Anticommuting sets for a compass model in a field on an infinite decorated chain of three sites per cell

Each site has a spin ½ with Pauli matrices X, Y, Z, and a string is a product of these. H is the sum of h over all shifts of the site numbers by multiples of 3. Enclose the ground-state energy per cell, e₀, for
  (a) h = −2X₁X₃ − 2Z₁Z₄ − 2Y₂Y₃ − 2X₂X₅ − Z₃Z₅ − 2Y₁ − Y₂ − Y₃
  (b) h = −4Y₁Y₃ − X₁X₄ − 4X₂X₃ − Y₂Y₅ − 4Z₃Z₅ − X₁ − 2X₂ − X₃
  (c) h = −3X₁X₃ − 2Z₁Z₄ − 3Z₂Z₃ − 3X₂X₅ − 2Y₃Y₅ − Y₁ − Y₂ − Y₃

Bounds are rounded outwards (lower ones down, upper ones up). Percentages come from the rounded numbers as printed.

(a) Giving each term its own lowest eigenvalue, e₀ ≥ −13. After averaging the state over shifts, a string and its shifts have the same mean. These terms anticommute:
  X₁X₃ with Z₁Z₄, Y₂Y₃, Z₃Z₅, Y₁, Y₃
  Z₁Z₄ with Y₁, X₄X₆, Y₄
  Y₂Y₃ with X₂X₅, Z₃Z₅
  X₂X₅ with Z₃Z₅, Y₂, Y₅Y₆, Y₅
  Z₃Z₅ with Y₃, Y₅Y₆, X₅X₈, Y₅
A sum Σ aP of mutually anticommuting strings squares to Σ a², so it is at least −√(Σ a²). Splitting the terms into such groups,
  −2Y₁ − 2X₁X₃ − 2Z₁Z₄ ≥ −√(4 + 4 + 4) = −2√3
  −2Y₂Y₃ − 2X₂X₅ − Z₃Z₅ ≥ −√(4 + 4 + 1) = −3
  −Y₂ − Y₃ ≥ −2 (term by term)
and e₀ ≥ −5 − 2√3 ≥ −8.4642.

Putting a = ⟨P⟩ gives Σ⟨P⟩² ≤ 1 on any such set. These inequalities can be added with weights, even where the sets overlap. The weighted sets
  5 × {X₁X₃, Z₁Z₄, Y₁}
  2 × {X₁X₃, Z₃Z₅, Y₃}
  4 × {Y₂Y₃, X₂X₅, Z₃Z₅}
  2 × {X₂X₅, Z₃Z₅, Y₅}
add up to 7⟨X₁X₃⟩² + 5⟨Z₁Z₄⟩² + 4⟨Y₂Y₃⟩² + 6⟨X₂X₅⟩² + 8⟨Z₃Z₅⟩² + 5⟨Y₁⟩² + 2⟨Y₂⟩² + 2⟨Y₃⟩² ≤ 13. By Cauchy–Schwarz, with each squared coupling divided by its coefficient in that sum,
  ⟨h⟩² ≤ 13·(4/7 + 4/5 + 4/4 + 4/6 + 1/8 + 4/5 + 1/2 + 1/2) = 54197/840,
so e₀ ≥ −8.0325.

For an upper bound, take these blocks side by side (unnormalized, with Z = 1 on ↑), repeated every three sites:
  −i|↑↑⟩ + 3|↑↓⟩ + 7|↓↑⟩ + 6i|↓↓⟩ on sites 1 and 3, with ⟨Y₁⟩ = 10/19, ⟨Z₁⟩ = −15/19, ⟨Y₃⟩ = 18/19, ⟨Z₃⟩ = 1/19, ⟨X₁X₃⟩ = 6/19
  3|↑⟩ + (−2 + 2i)|↓⟩ on site 2, with ⟨X₂⟩ = −12/17, ⟨Y₂⟩ = 12/17, ⟨Z₂⟩ = 1/17
A term's mean is the product of its parts' means in the blocks. This gives ⟨h⟩ = −2·(6/19) − 2·(−15/19)·(−15/19) − 2·(12/17)·(18/19) − 2·(−12/17)·(−12/17) − (1/19)·(1/17) − 2·(10/19) − 12/17 − 18/19 ≤ −6.9210.

Hence −8.0325 ≤ e₀ ≤ −6.9210, a gap of 16% of the trial energy's depth below the spectrum's mean (at 0). A ring of 12 sites gives −7.384 (uncertified).

(b) Term by term, e₀ ≥ −18. These terms anticommute:
  Y₁Y₃ with X₁X₄, X₂X₃, Z₃Z₅, X₁, X₃
  X₁X₄ with Y₄Y₆
  X₂X₃ with Y₂Y₅, Z₃Z₅
  Y₂Y₅ with Z₃Z₅, X₂, X₅X₆, X₅
  Z₃Z₅ with X₃, X₅X₆, Y₅Y₈, X₅
Grouping the terms,
  −2X₂ − Y₂Y₅ ≥ −√(4 + 1) = −√5
  −4X₂X₃ − 4Y₁Y₃ − 4Z₃Z₅ ≥ −√(16 + 16 + 16) = −4√3
  −X₁ − X₃ − X₁X₄ ≥ −3 (term by term)
and e₀ ≥ −3 − 4√3 − √5 ≥ −12.1643.

The weighted sets
  1 × {Y₁Y₃, X₁}
  1 × {Y₁Y₃, X₁X₄}
  4 × {Y₁Y₃, X₂X₃, Z₃Z₅}
  1 × {Y₁Y₃, Z₃Z₅, X₃}
  2 × {Y₂Y₅, Z₃Z₅, X₅}
add up to 7⟨Y₁Y₃⟩² + ⟨X₁X₄⟩² + 4⟨X₂X₃⟩² + 2⟨Y₂Y₅⟩² + 7⟨Z₃Z₅⟩² + ⟨X₁⟩² + 2⟨X₂⟩² + ⟨X₃⟩² ≤ 9. By Cauchy–Schwarz,
  ⟨h⟩² ≤ 9·(16/7 + 1 + 16/4 + 1/2 + 16/7 + 1 + 4/2 + 1) = 1773/14,
so e₀ ≥ −11.2536.

For an upper bound, take the state, repeated every three sites:
  5|↑↑↑⟩ + 3|↑↑↓⟩ + 5|↑↓↑⟩ + 7|↑↓↓⟩ + 7|↓↑↑⟩ + 5|↓↑↓⟩ + 3|↓↓↑⟩ + 4|↓↓↓⟩ on sites 1, 3 and 5, with ⟨X₁⟩ = 62/69, ⟨X₃⟩ = 58/69, ⟨X₅⟩ = 194/207, ⟨Y₅⟩ = 0, ⟨Y₁Y₃⟩ = 86/207, ⟨Z₃Z₅⟩ = 71/207
This gives ⟨h⟩ = −4·(86/207) − (62/69)·(62/69) − 4·(194/207)·(58/69) − 4·(71/207) − 62/69 − 2·(194/207) − 58/69 ≤ −10.6058.

Hence −11.2536 ≤ e₀ ≤ −10.6058, a gap of 6.1% of the trial energy's depth below the spectrum's mean (at 0). A ring of 12 sites gives −10.701.

(c) Term by term, e₀ ≥ −16. These terms anticommute:
  X₁X₃ with Z₁Z₄, Z₂Z₃, Y₃Y₅, Y₁, Y₃
  Z₁Z₄ with Y₁, X₄X₆, Y₄
  Z₂Z₃ with X₂X₅, Y₃Y₅, Y₂, Y₃
  X₂X₅ with Y₃Y₅, Y₂, Z₅Z₆, Y₅
  Y₃Y₅ with Z₅Z₆, X₅X₈
Grouping the terms,
  −Y₁ − 3X₁X₃ − 2Z₁Z₄ ≥ −√(1 + 9 + 4) = −√14
  −3Z₂Z₃ − 3X₂X₅ − 2Y₃Y₅ ≥ −√(9 + 9 + 4) = −√22
  −Y₂ − Y₃ ≥ −2 (term by term)
and e₀ ≥ −2 − √14 − √22 ≥ −10.4321.

The weighted sets
  1 × {X₁X₃, Z₂Z₃, Y₃}
  2 × {X₁X₃, Z₁Z₄, Y₁}
  1 × {Z₂Z₃, X₂X₅, Y₂}
  2 × {Z₂Z₃, X₂X₅, Y₃Y₅}
add up to 3⟨X₁X₃⟩² + 2⟨Z₁Z₄⟩² + 4⟨Z₂Z₃⟩² + 3⟨X₂X₅⟩² + 2⟨Y₃Y₅⟩² + 2⟨Y₁⟩² + ⟨Y₂⟩² + ⟨Y₃⟩² ≤ 6. By Cauchy–Schwarz,
  ⟨h⟩² ≤ 6·(9/3 + 4/2 + 9/4 + 9/3 + 4/2 + 1/2 + 1 + 1) = 177/2,
so e₀ ≥ −√354/2 ≥ −9.4075.

For an upper bound, take the state, repeated every three sites:
  2|↑↑↓⟩ + (−2 + i)|↑↓↓⟩ + 6|↓↑↑⟩ + 4i|↓↑↓⟩ + (−4 + 2i)|↓↓↑⟩ + (−3 − 5i)|↓↓↓⟩ on sites 1, 2 and 3, with ⟨Y₁⟩ = 42/115, ⟨Z₁⟩ = −97/115, ⟨X₂⟩ = −96/115, ⟨Y₂⟩ = 52/115, ⟨Y₃⟩ = 20/23, ⟨X₁X₃⟩ = 44/115, ⟨Z₂Z₃⟩ = 7/23
This gives ⟨h⟩ = −3·(44/115) − 2·(−97/115)·(−97/115) − 3·(7/23) − 3·(−96/115)·(−96/115) − 2·(20/23)·(52/115) − 42/115 − 52/115 − 20/23 ≤ −8.0477.

Hence −9.4075 ≤ e₀ ≤ −8.0477, a gap of 17% of the trial energy's depth below the spectrum's mean (at 0). A ring of 12 sites gives −8.325.